Free energy of the spin-½ XXZ model on the Cairo pentagonal lattice with two types of bond at T = 6

The infinite Cairo pentagonal lattice has sites A to F in each cell (x,y). With a bare letter meaning cell 0, the bonds of type 1 are the translates of A–B, A–C, A–E(0,−1), B–C(1,0), B–D, B–F(0,−1), C–E, D–E and E–F(−1,0); those of type 2 are the translates of D–F. Each site has Pauli matrices X, Y, Z, and H is the sum of XᵢXⱼ + YᵢYⱼ + 3 ZᵢZⱼ over bonds of type 1 and (1/2) XᵢXⱼ + (1/2) YᵢYⱼ + (3/2) ZᵢZⱼ over bonds of type 2. Bound f = −T ln tr e^(−H/T) per site.

Bounds are rounded outwards (lower ones down, upper ones up). Gaps and their scale Δ come from the printed numbers, and Δ is rounded up.

Cover the lattice with copies of a tile of N sites. The product of their Gibbs states gives Nf ≤ −T ln tr e^(−H_tile/T) + ⟨cut bonds⟩ (Gibbs–Bogoliubov). For a lower bound, put bonds related by H's symmetries in one class, and divide each coupling in the tile by the share of its class that the tiles keep. H is then the mean of that tiling's symmetric images, and as f is concave in H, Nf is at least the scaled tile's free energy.

The tile 1 = F(0,−1), 2 = A, 3 = B, 4 = C, 5 = D, 6 = E has the trace e^(2.86) + 2e^(2.55) + e^(2.52) + e^(2.42) + 2e^(2.00) + … ≈ 157.195, and the cut bonds average zero, so f ≤ −5.0574. It lacks a class of bond, and so gives no lower bound.

These are the bounds from the tiles found to keep the most squared coupling, with times that leave out that search.
N | bonds kept | f ≥ | f ≤ | time
6 | 6 of 10 | – | −5.0574 | 0.01 s
12 | 14 of 20 | −5.9822 | −5.1435 | 2 s

Now order the sites by y, then x, then letter. Give each a shield, a few earlier sites, and let h be its bonds to earlier sites. By strong subadditivity, f is at least the mean over sites of ⟨h⟩ − T[S(site and shield) − S(shield)]. Each term alone is at least −T ln λmax(R), where R is e^(−h/T) traced over the site.
A has the earlier neighbour E(0,−1), and R = 2.348. Its shield then grows by F(0,−1), B(−1,0), F(−1,0), E(1,−1).
B has the earlier neighbours A, F(0,−1), and R has eigenvalues 2.000, 2.326, 3.312 (×2). Its shield then grows by F(−1,0), E(1,−1), F(1,−1).
C has the earlier neighbours A, B(−1,0), and R has eigenvalues 2.000, 2.326, 3.312 (×2). Its shield then grows by F(−1,0), B, E(−1,0).
D has the earlier neighbour B, and R = 2.348. Its shield then grows by F(−1,0), C, F(1,−1), E(1,−1).
E has the earlier neighbours D, C, F(−1,0), and R has eigenvalues 2.348 (×4), 2.864 (×2), 5.139 (×2). Its shield then grows by E(−1,0), B.
F has the earlier neighbour D, and R = 2.081. Its shield then grows by E, B, F(1,−1), E(1,−1).
So −ln(2.348 × 3.312 × 3.312 × 2.348 × 5.139 × 2.081) gives f ≥ −6.48. The Markov entropy decomposition instead minimizes that mean over density matrices that agree wherever their images under H's symmetries overlap, with shields grown to k sites. Its gap to the best tiling's f ≤ −5.1435 is given relative to Δ = 1.38, the most that the best lower bound lets f lie below −T ln 2.
k | unknown averages | f ≥ | gap/Δ | time
1 | 27 | −6.2124 | 77% | 0.3 s
2 | 31 | −5.8637 | 52% | 0.4 s
3 | 91 | −5.5877 | 32% | 0.4 s
4 | 369 | −5.5539 | 30% | 1 s
5 | 1514 | −5.5359 | 28% | 9 s

These are some uncertified averages in the density matrices that attain those bounds.
average | k = 1 | k = 2 | k = 5
⟨XX⟩ on A, B | −0.179 | −0.208 | −0.210
⟨ZZ⟩ on A, B | −0.697 | −0.573 | −0.430
⟨XX⟩ on A, C | −0.174 | −0.209 | −0.193
⟨ZZ⟩ on A, C | −0.698 | −0.589 | −0.402
⟨XX⟩ on B, D | −0.181 | −0.196 | −0.192
⟨ZZ⟩ on B, D | −0.698 | −0.573 | −0.417
⟨XX⟩ on D, F | −0.103 | −0.082 | −0.079
⟨ZZ⟩ on D, F | −0.251 | −0.078 | −0.179
⟨ZZ⟩ on A, F(0,−1) | 0.883 | 0.382 | 0.144

With translations as the only lattice symmetry, k = 3 gives −5.7093. For comparison, the high-temperature series −T ln 2 − (407/48)T⁻¹ − (73/16)T⁻² + (37571/1152)T⁻³ is no bound. It is set beside the bounds on f here.
T | k = 3 ≥ | tiles ≤ | series
24 | −16.999 | −16.892 | −16.994
12 | −9.055 | −8.832 | −9.037
6 | −5.588 | −5.143 | −5.548
3 | −4.438 | −3.711 | −4.205
3/2 | −4.205 | −3.263 | 0.943